The ground-state spin of Ni₅Mn₂ as a 7-site fragment of the face-centred cubic lattice

Sites 1, 7 are Mn²⁺ (s = 5/2); sites 2…6 are Ni²⁺ (s = 1). H = Σ J Sᵢ·Sⱼ over 12 bonds (model values, cm⁻¹):
J = 12 on 1–2, 1–3, 2–3, 2–4, 2–6, 3–4, 3–5, 3–6, 4–5, 4–6, 4–7, 6–7
Without diagonalizing, which total spin from 0 to 10 has the least energy E(S)? M is the total Sᶻ.

Bounds are rounded outwards (lower ones down, upper ones up) unless marked “about”. Differences and the percentage come from the printed bounds.

Lieb–Mattis fails on the loop 1–2–3–1, with its 3 antiferromagnetic bonds. A best collinear state turns 2, 3, 7 down and frustrates 2–3, 4–5, 4–6, for an energy −216 + 2×36 = −144 and |M| = 1.

S(A) sums the spins on the sites A, and a ⊗ b → c gives the sizes of two spins and of their sum. In a coupled state Sᵢ acts as gᵢS(A) (projection theorem), with g = 1 at first. Joining A to B adds the energy K times the product S(A)·S(B), where K = Σ J gᵢgⱼ over the bonds between them:
  Align S(1,4,6) to 9/2: g = 2/9 for s = 1 and 5/9 for s = 5/2, inner bonds 12×1 = 12.
  Align S(2,3,7) to 9/2: g = 2/9 for s = 1 and 5/9 for s = 5/2, inner bonds 12×1 = 12.
  S(1,4,6) with S(2,3,7), 9/2 ⊗ 9/2 → 0: product (0 − 24.75 − 24.75)/2 = −24.75, K = 4×12×(2/9)×(5/9) + 4×12×(2/9)×(2/9) = 224/27, energy −616/3.
So min E ≤ 2×12 − 616/3 = −544/3, with S = 1 carried by S₅. A matrix-product state certifies E(1) ≤ −189.13. Any sector with a lower bound above that is out.

Split H − 30M into solvable pieces, whose minima add up to a lower bound. M′ is a piece's own M:
  3.5 S₁·S₂ − 8.75M′ is least at 5/2 ⊗ 1 → 3/2: 3.5×(−3.5) − 8.75×(3/2) = −25.375; likewise S₆·S₇
  0.75 S₂·S₄ is least at 1 ⊗ 1 → 0: 0.75×(−2) = −1.5; likewise S₃·S₆
  4.25 S₂·S(4,6) is least at 1 ⊗ 2 → 1: 4.25×(−3) = −12.75; likewise S₆·S(2,3)
  3.5 S₃·S(1,5,6) is least at 1 ⊗ 9/2 → 7/2: 3.5×(−5.5) = −19.25; likewise S₄·S(2,5,7)
  4.25 S(1,2,3)² − 21.25M′ is least at spin 3/2: 4.25×3.75 − 21.25×(3/2) = −15.9375; likewise S(4,6,7)²
  4.25 S(3,4,5)² − 8.75M′ is least at spin 1: 4.25×2 − 8.75×1 = −0.25
  1.75 S(2,3,4,6)² is least at spin 0: 1.75×0 = 0
Bonds in several pieces get their full J: 8.5 + 3.5 = 12 on 1–2, 1–3, 2–3, 3–4, 3–5; 4.25 + 2×3.5 + 0.75 = 12 on 2–4; 2×4.25 + 3.5 = 12 on 2–6 (and bonds equivalent by symmetry). The pieces' fields total 21.25 + 8.75 = 30 on 1, 2, 3, 4, 6, 7; 8.75 on 5. The field missing on single spins costs at most 21.25×1 = 21.25. Subtract the squares' s(s+1) terms, 147.875. The sum is −2×25.375 − 2×1.5 − 2×12.75 − 2×19.25 − 2×15.9375 − 0.25 − 21.25 − 147.875 = −319, so at M = S, E(S) ≥ −319 + 30S. That reaches −189.13 at S ≈ 4.33, and excludes S ≥ 5.

A moment bound minimizes ⟨H⟩ requiring only ⟨O†O⟩ ≥ 0 for spin polynomials O of a given degree (at degree 3, scalars and vectors on connected sites), and that S² acts as S(S+1) in the moments used. Optimality adds two facts about a sector's lowest state: ⟨[H, Sᵢ·Sⱼ×Sₖ]⟩ = 0, and ⟨[O, [H, O]]⟩ ≥ 0 for O = Σ c Sᵢ·Sⱼ. Certified bounds on E(S) (costs are for S = 1), with a dash where one wasn't run:
S | multiplets | degree 1 (12 moments, <0.1 s) ≥ | degree 2 (135, <0.1 s) ≥ | + optimality (135, 0.1 s) ≥ | + degree 3 (628, 0.6 s) ≥ | trial ≤
0 | 51 | −251.39 | −186.66 | −186.54 | −186.17 | −186.16
1 | 140 | −257.36 | −190.73 | −190.43 | −189.19 | −189.13
2 | 195 | −254.55 | −188.09 | −187.76 | −186.16 | −186.02
3 | 210 | −245.21 | −179.89 | – | – | –
4 | 190 | −228.17 | −162.65 | – | – | –
The spins not listed are already excluded.

Degree 1 removes none; degree 2 removes S = 0, 2, 3 and 4. E(1) is enclosed to 0.06 cm⁻¹ (0.032% of 189.13). So the ground state has S = 1, as the collinear state suggests. The lowest level of another spin lies between −186.17 + 189.13 = 2.96 and −186.16 + 189.19 = 3.03 cm⁻¹ higher. In H − hM, no higher spin crosses before h = −186.16 + 189.13 = 2.97 cm⁻¹, about 3.2 T at g = 2 (0.9337 cm⁻¹ per tesla).

Uncertified mean ⟨Sᶻᵢ⟩ at M = S = 1 in the last relaxation (trial state in brackets): 0.22 (0.21) on {1,7}, 0.03 (0.03) on {2,6}, −0.19 (−0.19) on {3,4}, 0.90 (0.90) on {5}. Over all sites they add up to M, apart from rounding.